Is there a gap in a qutrit chain with the moves 01 ↔ 20 and 02 ↔ 10?

Each site of an infinite chain has the states |0⟩, |1⟩, |2⟩, and H = Σhᵢ, where hᵢ acts on 2 consecutive sites as P₁ + 2P₂ + P₃, with orthogonal projectors on
P₁: |01⟩ − |20⟩
P₂: |02⟩ − 3|10⟩
P₃: the span of |11⟩, |12⟩, |21⟩
Bound Δ, the infimum of the positive spectrum over all finite defects and domain walls between zero-energy states.

All bounds are rounded outwards (lower ones down, upper ones up). The percentage width comes from the printed bounds, as does the percentage after “at least”, which is rounded down.

The moves conserve the count N(1) + N(2). Up to period 3, the repeating patterns on which no term acts are 0 and 2.

Upper bounds. H maps a finite defect in such patterns only to other shapes and positions of it, and any positive level among these is at least Δ (z is the Bloch phase per step, tried at ±1). A search of hundreds of defects for low levels gave these examples:
- …222 1 222… cannot move. On it H = 2.
- …000 1 000… and …000 2 000… form a closed class, which travels in steps of 2. On it 10H = [[23,−5−6z⁻¹], [−5−6z,7]]. At z = 1 the lowest level is (15 − √185)/10 ≤ 0.1399.
- …000 222… reaches more than 1000 shapes. Keeping 3, 10, 40, 200, 1000 of them, always adding the narrowest neighbour (widths up to 3, 5, 7, 9, 11), and minimizing ⟨H²⟩/⟨H⟩, which ignores zero modes, gives Δ ≤ 0.643, 0.181, 0.0353, 0.0106, 0.00815.

On 3 sites, h₁+h₂ splits the strings on which it acts into connected classes:
001 020 100: [[5,−5,0], [−5,7,−6], [0,−6,18]]/10, characteristic polynomial x(10x² − 30x + 19), eigenvalues 0, (15 − √35)/10, (15 + √35)/10
002 010 200: [[2,−6,0], [−6,23,−5], [0,−5,5]]/10, characteristic polynomial x(10x² − 30x + 11), eigenvalues 0, (15 − √115)/10, (15 + √115)/10
011 201 220: [[3,−1,0], [−1,2,−1], [0,−1,1]]/2, characteristic polynomial (x − 1)(4x² − 8x + 1), eigenvalues (2 − √3)/2, 1, (2 + √3)/2
012 202 210: [[15,−5,0], [−5,7,−6], [0,−6,28]]/10, characteristic polynomial 10x³ − 50x² + 66x − 17, eigenvalues 0.339, 1.69, 2.97
021 101 120: [[12,−6,0], [−6,23,−5], [0,−5,15]]/10, characteristic polynomial 10x³ − 50x² + 74x − 33, eigenvalues 0.858, 1.41, 2.74
022 102 110: [[1,−3,0], [−3,10,−3], [0,−3,14]]/5, characteristic polynomial 25x³ − 125x² + 146x − 1, eigenvalues 0.00689, 1.84, 3.15
111 (and 4 more with this spectrum): 2
122 (and 1 more with this spectrum): 1

Lower bounds. Let εₘ be the least nonzero level of m consecutive terms with open ends. Terms more than 1 apart commute, so their products are ≥ 0, and ‖h‖ ≤ 2. Squaring the block and adding its translates, as Knabe did, then gives Δ ≥ (mεₘ − 2)/(m − 1), which no length below makes positive. More flexibly, a semidefinite program makes Σᵢⱼhᵢhⱼ/(m − |i − j|) − γΣhᵢ/m + Y⊗1 − 1⊗Y ≥ 0 on the block, where Y acts on the excited states of m − 1 terms, within each class of strings that they connect. Over all translates Y cancels and only distant products are missing, so H² ≥ γH and Δ ≥ γ.
m | largest matrix | εₘ ≥ | in the class of | unknowns in Y | γ | seconds
2 | 3 | 0.00688 | 022 | 5 | fails (≈ −0.78) | 0.02
3 | 6 | 0.00659 | 0022 | 37 | fails (≈ −0.036) | 0.03
4 | 10 | 0.00659 | 00022 | 191 | 0.00631 | 0.2
5 | 20 | 0.00652 | 000022 | 951 | 0.00762 | 0.7
6 | 35 | 0.00651 | 0000022 | 4845 | 0.00777 | 15
7 | 70 | 0.00650 | 00000022 | – | not run | 0.3

What mattered at m = 5. Each version of that inequality is limited by a worst block state (uncertified), whose products at distance 0, 1, … add up to about the best γ, in units of its energy. With Y = 0 it has 56, 41, 3, <1, ≈0% of its energy on successive terms, whereas Y forces equal shares.
version | % of its energy in the leading parts of h | products by distance | γ
Y = 0 | P₃: 53, P₂: 47 | 1.470, −1.896, 0.097, 0.004, 0.0001 | none
no products beyond distance 1 | P₃: 50, P₂: 35, P₁: 15 | 1.349, −1.671 | none
full | P₃: 60, P₂: 36, P₁: 4 | 1.3649, −1.5669, 0.2060, 0.0032, 0.0004 | 0.00762

So 0.00777 ≤ Δ ≤ 0.00815, a width of 4.7% of the upper bound. The level ε₇ ≤ 0.00651, with ≈0, ≈0, <1, 1, 5, 69, 25% of its energy on successive terms, lies at least 16% below Δ: the ends put it inside the bulk gap.